Bounds on the charge gap of a 2×6 ladder in the extended Hubbard model

The 12 sites have one orbital each, and the 16 bonds are 1–2–3–4–5–6, 7–8–9–10–11–12, 1–7, 2–8, 3–9, 4–10, 5–11 and 6–12. The Hamiltonian is H = −t Σ hᵢⱼ + U Σ nᵢ↑nᵢ↓ + V Σ (nᵢ − 1)(nⱼ − 1), where hᵢⱼ = Σσ (c†ᵢσ cⱼσ + h.c.) hops along a bond. Here t = 1, U = 4 and V = 2 on the bonds, so energies are in units of t.

E(N) is the lowest energy of this finite lattice model with N electrons and any spin. We bound Δ = E(13) + E(11) − 2E(12).

Bounds are rounded outwards (lower ones down, upper ones up). Differences and percentages come from the printed numbers.

The one-electron levels are ±2.802, ±2.247, ±1.445, ±0.802, ±0.555 and ±0.247, so 12 free electrons close a shell below a gap of 0.494. Site by site, the frontier orbitals are (0.30, 0.37, 0.16, −0.16, −0.37, −0.30, −0.30, −0.37, −0.16, 0.16, 0.37, 0.30) at −0.247 and (0.30, −0.37, 0.16, 0.16, −0.37, 0.30, 0.30, −0.37, 0.16, 0.16, −0.37, 0.30) at 0.247. The interaction alone is least for occupations such as 202020020201, 202020020202 and 202021020202, with 11, 12 and 13 electrons. The graph is bipartite, so particle–hole symmetry gives E(13) = E(11) + 4.

energy | N = 11 | N = 12 | N = 13 | second difference
free electrons | −15.949 | −16.196 | −15.949 | 0.494
least interaction energy | −8 | −8 | −4 | 4
best determinant found (upper bounds) | −13.959 | −14.021 | −9.959 | 4.124
Lanczos vector (upper bounds) | −14.182 | −14.159 | −10.182 | 3.954

The Lanczos vectors have spins 1/2, 0 and 1/2. To prove Δ > 0, lower bounds on E(11) and E(13) must add up to more than 2×(−14.159) = −28.318. For each N we minimize ⟨H⟩ over moments for which ⟨A†B⟩ is a positive semidefinite matrix and ⟨A†(Σnᵢ − N)⟩ = 0, averaging over the four permutations of the sites that preserve H, and verify the dual solution in interval arithmetic. For N = 11 and 13 every multiplet has a member with total Sᶻ = ½, so that is fixed too. Rung 0 draws A and B from 1, cᵢσ, nᵢ, nᵢ↑nᵢ↓, cᵢ↑cᵢ↓ and the spins Sᵢ, and each later rung adds a family, all together with adjoints, spin-rotated images and i ↔ j.

rung | added | most moments | seconds | E(11) ≥ | E(12) ≥ | E(13) ≥ | Δ ≥ | Δ ≤
0 | – | 255 | 0.2 | −25.208 | −24.196 | −21.208 | −18.098 | 24.028
1 | nᵢ↓cᵢ↑ on the 12 sites | 363 | 0.3 | −22.479 | −21.174 | −18.479 | −12.640 | 17.984
2 | c†ᵢσ cⱼσ′ and cᵢσ cⱼσ′ on the 16 bonds | 1283 | 6.3 | −17.194 | −16.134 | −13.194 | −2.070 | 7.904
3 | Sᶻᵢcⱼ↑ + S⁻ᵢcⱼ↓ on the 16 bonds | 1807 | 16 | −17.185 | −16.132 | −13.185 | −2.052 | 7.900
4 | nᵢcⱼ↑ on the 16 bonds | 2716 | 34 | −16.069 | −15.125 | −12.069 | 0.180 | 5.886
5 | c†ⱼ↓cᵢ↑cᵢ↓ on the 16 bonds | 3975 | 72 | −15.834 | −15.047 | −11.834 | 0.650 | 5.730

Rung 4 is the first to prove Δ > 0. By the last, 12 electrons are favoured over both 11 and 13 for every chemical potential between −14.159 + 15.834 = 1.675 and −11.834 + 14.159 = 2.325. From rung 5 on, the interaction provably widens the free gap of 0.494. The last brackets on the three energies are 1.652, 0.888 and 1.652 wide, which makes that on Δ 5.080 wide, or 128% of the trial states' |Δ|.

Rung 4 gives these bounds when it is told less about the sector.

rung 4 with | E(11) ≥ | E(12) ≥ | E(13) ≥ | Δ ≥ | Δ ≤
no condition on Sᶻ | −16.222 | −15.125 | −12.222 | −0.126 | 5.886
only ⟨Σnᵢ⟩ = N | −16.228 | −15.126 | −12.228 | −0.138 | 5.888

These are some of the last rung's uncertified moments, with the symmetry-averaged trial states' in brackets.

moment | N = 11 | N = 12 | N = 13
⟨n₁⟩ | 0.873 (0.833) | 1.000 (1.000) | 1.127 (1.167)
⟨n₂⟩ | 0.930 (0.947) | 1.000 (1.000) | 1.070 (1.053)
⟨n₃⟩ | 0.947 (0.970) | 1.000 (1.000) | 1.053 (1.030)
Σ⟨nᵢ↑nᵢ↓⟩ | 3.406 (3.782) | 4.457 (4.851) | 4.406 (4.782)

Around other electron numbers, rung 3 gives:

N | E(N) ≥ | E(N) ≤ | Δ ≥ | trial Δ | Δ ≤
8 | −15.171 | −11.621 | – | – | –
9 | −16.746 | −13.007 | −6.796 | 0.214 | 7.692
10 | −17.639 | −14.179 | −5.573 | 1.169 | 8.089
11 | −17.185 | −14.182 | −5.407 | 0.026 | 6.032
12 | −16.132 | −14.159 | −2.052 | 3.954 | 7.900
13 | −13.185 | −10.182 | −5.407 | 0.026 | 6.032
14 | −9.639 | −6.179 | −5.573 | 1.169 | 8.089
15 | −4.746 | −1.007 | −6.796 | 0.214 | 7.692
16 | 0.829 | 4.379 | – | – | –